Weighted cluster bounds for the Hubbard model on a two-dimensional net with triangles, hexagons and four sites per cell at n = 1

Spin-½ electrons move on an infinite two-dimensional lattice with sites A, B, C and D in each cell. Each cell's bonds, with the far end's cell offset in brackets, are of four types:
  α: A–B, C–A(0,1)
  β: A–D, D–A(0,1)
  γ: B–D, C–D
  δ: D–D(1,1)
Coordination numbers are 4 for A, 2 for B and C, and 6 for D.

  H = −Σ_bonds t T_ij + Σ_sites U d_i,

with T_ij = Σ_σ (c†_iσ c_jσ + h.c.), n_i = n_i↑ + n_i↓ and d_i = n_i↑ n_i↓. Here t = 1 and U = 4. There is n = 1 electron per site, and e is the ground-state energy per site. How well do clusters of 2 to 8 sites, and stars, bound e from below?

Bounds are rounded outwards (lower ones down, upper ones up), and levels are rounded down unless marked “about”. Unless stated otherwise, gaps and percentages come from the printed numbers.

Single bonds. Sharing each site's terms equally among its bonds writes H − μ Σ n_i, with μ = 2, as a sum of two-site operators h.
  α, 2 per cell (1 = A, 2 = B): h = −T_12 + d_1 + 2 d_2 − 0.5 n_1 − n_2. With N = 0 to 4 electrons the lowest levels are 0, −0.75 − 0.25√17 ≥ −1.7808, −0.75 − 0.25√73 ≥ −2.8861, −0.75 − 0.25√17 ≥ −1.7808 and 0.
  β, 2 per cell (1 = A, 2 = D): h = −T_12 + d_1 + (2/3) d_2 − 0.5 n_1 − (1/3) n_2. The levels are 0, −5/12 − (1/12)√145 ≥ −1.4202, −5/12 − (1/12)√601 ≥ −2.4597, −5/12 − (1/12)√145 ≥ −1.4202 and 0.
  γ, 2 per cell (1 = B, 2 = D): h = −T_12 + 2 d_1 + (2/3) d_2 − n_1 − (1/3) n_2. The levels are 0, −2/3 − (1/3)√10 ≥ −1.7208, −2/3 − (2/3)√10 ≥ −2.7749, −2/3 − (1/3)√10 ≥ −1.7208 and 0.
  δ, 1 per cell (1 = D, 2 = D): h = −T_12 + (2/3)(d_1 + d_2) − (1/3)(n_1 + n_2). The levels are 0, −4/3, −1/3 − (1/3)√37 ≥ −2.3610, −4/3 and 0.
A cell has ⟨Σ n_i⟩ = 4, so e ≥ [2 × (−2.8861) + 2 × (−2.4597) + 2 × (−2.7749) − 2.361 + 2 × 4]/4 = −2.6506.

Stars. Give each site its own terms, with μ = 2, and half of each of its bonds. Its neighbours then enter through a single orbital 2, with hopping ½√(Σt²).
  A: Σt² = 4 × 1², so h = −T_12 + 4 d_1 − 2 n_1, with lowest levels 0, −1 − √2 ≥ −2.4143, −1 − √5 ≥ −3.2361, −1 − √2 ≥ −2.4143 and 0 for N = 0 to 4.
  B and C: Σt² = 2 × 1², so h = −√0.5 T_12 + 4 d_1 − 2 n_1, with lowest levels 0, −1 − 0.5√6 ≥ −2.2248, −1 − √3 ≥ −2.7321, −1 − 0.5√6 ≥ −2.2248 and 0 for N = 0 to 4.
  D: Σt² = 6 × 1², so h = −√1.5 T_12 + 4 d_1 − 2 n_1, with lowest levels 0, −1 − 0.5√10 ≥ −2.5812, −1 − √7 ≥ −3.6458, −1 − 0.5√10 ≥ −2.5812 and 0 for N = 0 to 4.
So e ≥ [−3.2361 + 2 × (−2.7321) − 3.6458 + 2 × 4]/4 ≥ −1.0866.

Upper bounds come from trial states. Uncorrelated sites, filled at random so as to minimize just the on-site terms, have energy 0. A Hartree–Fock state in a doubled cell (local spins up to 0.39, hardly any net spin) gives e ≤ −0.6330. Separate strips holding 13/14 of the bonds, in matrix-product states of bond dimension 120, give e ≤ −0.7504. A gap is the distance from a lower bound to −0.7504, relative to the energy 0.7504 gained over the uncorrelated sites.

Anderson's clusters. Averaging a ground state over the lattice's symmetries keeps its energy and gives equivalent terms equal means. The equivalent sites are B ~ C. So if a cluster operator h has the same total coefficient, for each type of term, as one cell of H − μ Σ n_i, then 4e − 4μ = ⟨h⟩, which is at least the lowest level λ of h over all sectors of particle number and Sᶻ. Each bound has its own best μ, and a cluster's means refer to a mixture of the lowest states of h with the right density. Several clusters (I, II, …) may share h, and then their λ add. In equal sharing, each of them counts once for every symmetric copy that it has per cell. The table gives the lower bound on e when each total is shared equally, and when the shares are optimized. Sites are named by position, so B10 is site B of cell (1,0).
row | sites | shape | bonds | largest sector | equal weights | optimized | gap | seconds
(a) | A00 B00 D00; B00 D00 D11 | triangle; path | 1α 1β 1γ; 1γ 1δ | 9 | −1.5679 | −1.3479 | 80% | 0.2
(b) | A00 B00 D00 D11 | triangle, one dangling site | 1α 1β 1γ 1δ | 36 | −1.1924 | −1.1544 | 54% | 0.1
(c) | A00 B00 C00 D00 D11 | triangle, two dangling sites | 1α 1β 2γ 1δ | 100 | −1.3155 | −1.1452 | 53% | 0.2
(d) | C00 D00 A01 B01 D11 | triangle, two dangling sites | 2α 1β 1γ 1δ | 100 | −1.2690 | −1.0959 | 46% | 0.2
(e) | A00 B00 C00 D00 A01 D11 | two triangles, one dangling site | 2α 2β 2γ 1δ | 400 | −1.1153 | −1.0919 | 46% | 0.3
(f) | C00 D00 A01 B01 D01 D11 | two triangles, one dangling site | 2α 2β 2γ 1δ | 400 | −1.1585 | −1.0409 | 39% | 0.7
(g) | A00 B00 C00 D00 A01 B01 D11 | two triangles, two dangling sites | 3α 2β 2γ 1δ | 1225 | −1.0541 | −0.9810 | 31% | 2
(h) | D00 A11 B11 C11 D11 A12 D22 | two triangles, two dangling sites | 2α 2β 2γ 2δ | 1225 | −1.0464 | −0.9806 | 31% | 1
(i) | A00 B00 C00 D00 A01 A11 B11 D11 | three triangles | 3α 3β 3γ 1δ | 4900 | −1.0537 | −1.0515 | 40% | 12
With equal weights (c), (d) and (i) each lose to some smaller cluster. Optimized, (f) with 6 sites beats every equal-weight row.

Number the sites as listed, from 1. Row (a) has bonds α 12, β 13, γ 23 in I and γ 12, δ 23 in II. Its optimized weights, at μ = 2.32, round to
  h on I = −2 T_12 − 2 T_13 − 1.79 T_23 + 4 d_1 + 8 d_2 + 1.6 d_3 − 2.32 n_1 − 4.63 n_2 − 1.59 n_3.
  h on II = −0.21 T_12 − T_23 + 1.56 d_2 + 0.84 d_3 − 0.01 n_1 − 0.54 n_2 − 0.19 n_3.
With 0, 1, 2, … electrons the lowest levels are about 0.00, −7.01, −12.398, −12.402, −11.03, −8.22, −3.48 on I; 0.00, −1.40, −2.268, −2.270, −2.270, −0.95, 0.92 on II. The proved minima give e ≥ [−12.4018 − 2.2704 + 2.32 × 4]/4 ≥ −1.3481. A separate certificate, not shown, has less rounded coefficients, and its own minima over all particle numbers give −1.3479.

Row (e) has bonds α 12 35, β 14 45, γ 24 34, δ 46. Its optimized weights, at μ = 2.64, round to
  h = −2(T_12 + T_35)/2 − 2(T_14 + T_45)/2 − 2(T_24 + T_34)/2 − T_46 + 4(d_1 + d_5)/2 + 8(d_2 + d_3)/2 + 3.5 d_4 + 0.5 d_6 − 2.64(n_1 + n_5)/2 − 5.28(n_2 + n_3)/2 − 2.66 n_4 + 0.02 n_6.
The levels are about 0.00, −4.98, −9.29, −12.05, −14.06, −14.62, −14.927, −14.30, −13.65, −12.00, −10.05, −7.92, −5.12. The proved minimum gives e ≥ [−14.9275 + 2.64 × 4]/4 ≥ −1.0919.

Row (f) has bonds α 13 34, β 23 35, γ 12 45, δ 26. Its optimized weights, at μ = 2.51, round to
  h = −1.26 T_13 − 0.74 T_34 − 1.47 T_23 − 0.53 T_35 − 1.67 T_12 − 0.33 T_45 − T_26 + 4 d_3 + 5.86 d_1 + 2.14 d_4 + 3.27 d_2 + 0.73 d_6 − 2.51 n_3 − 3.67 n_1 − 1.35 n_4 − 2.24 n_2 − 0.2 n_5 − 0.07 n_6.
The levels are about 0.00, −5.93, −10.76, −12.52, −13.75, −14.195, −14.206, −14.205, −13.81, −12.58, −10.64, −7.59, −4.08. The proved minimum gives e ≥ [−14.2060 + 2.51 × 4]/4 = −1.0415. A separate certificate with less rounded coefficients gives −1.0409.

Row (h) has bonds α 23 46, β 25 56, γ 35 45, δ 15 57. In its certificate, at μ = 3.19, h is the sum over rows of the coefficient times the average of the operators.
operators | equal share | mean at equal shares (uncertified) | optimized coefficient, rounded
d_i on D, total 4:
  d_1, d_7 | 2/3 | 0.22 | 0.03
  d_5 | 1/3 | 0.16 | 3.97
n_i on D, total −3.19:
  n_1, n_7 | 2/3 | 1.19 | −0.03
  n_5 | 1/3 | 0.89 | −3.16
The terms that leave no choice add −2(T_23 + T_46)/2 − 2(T_25 + T_56)/2 − 2(T_35 + T_45)/2 − (T_15 + T_57)/2 + 4(d_2 + d_6)/2 + 8(d_3 + d_4)/2 − 3.19(n_2 + n_6)/2 − 6.38(n_3 + n_4)/2.
The levels are about 0.00, −5.41, −10.11, −13.31, −15.67, −16.30, −16.671, −16.682, −16.685, −16.50, −16.28, −15.20, −13.60, −11.97, −9.52. The proved minimum gives e ≥ [−16.6853 + 3.19 × 4]/4 ≥ −0.9814. A separate certificate with less rounded coefficients gives −0.9806. Equal weights let ⟨n_1⟩ exceed ⟨n_5⟩ by 0.30, and the optimum brings both to about 1.10.

Reweighting (h) gains 0.0658, or 22% of its gap at equal weights. By the unrounded bounds of separate runs, reweighting only n_i gives 29% of that gain and only d_i gives 2%.

The gap 0.2302 of (h) splits among the terms of H by the difference of their uncertified means:
term | coefficient per site | mean in the bound | in the best trial state | part of the gap
T_ij on α bonds | −0.5 | 1.4613 | 0.9606 | 0.250
T_ij on β bonds | −0.5 | 0.6592 | 0.6621 | −0.001
T_ij on γ bonds | −0.5 | 0.4143 | 0.9134 | −0.250
T_ij on δ bonds | −0.25 | 1.0606 | 0.2754 | 0.196
d_i on A | 1 | 0.0726 | 0.1413 | 0.069
d_i on B and C | 2 | 0.1290 | 0.1460 | 0.034
d_i on D | 1 | 0.2215 | 0.1532 | −0.068

Result: −0.9806 ≤ e ≤ −0.7504, a gap of 31%. The lower bound comes from the separate certificate for row (h). The best mean-field energy found, −0.6330, is too high by 0.1174 to 0.3476.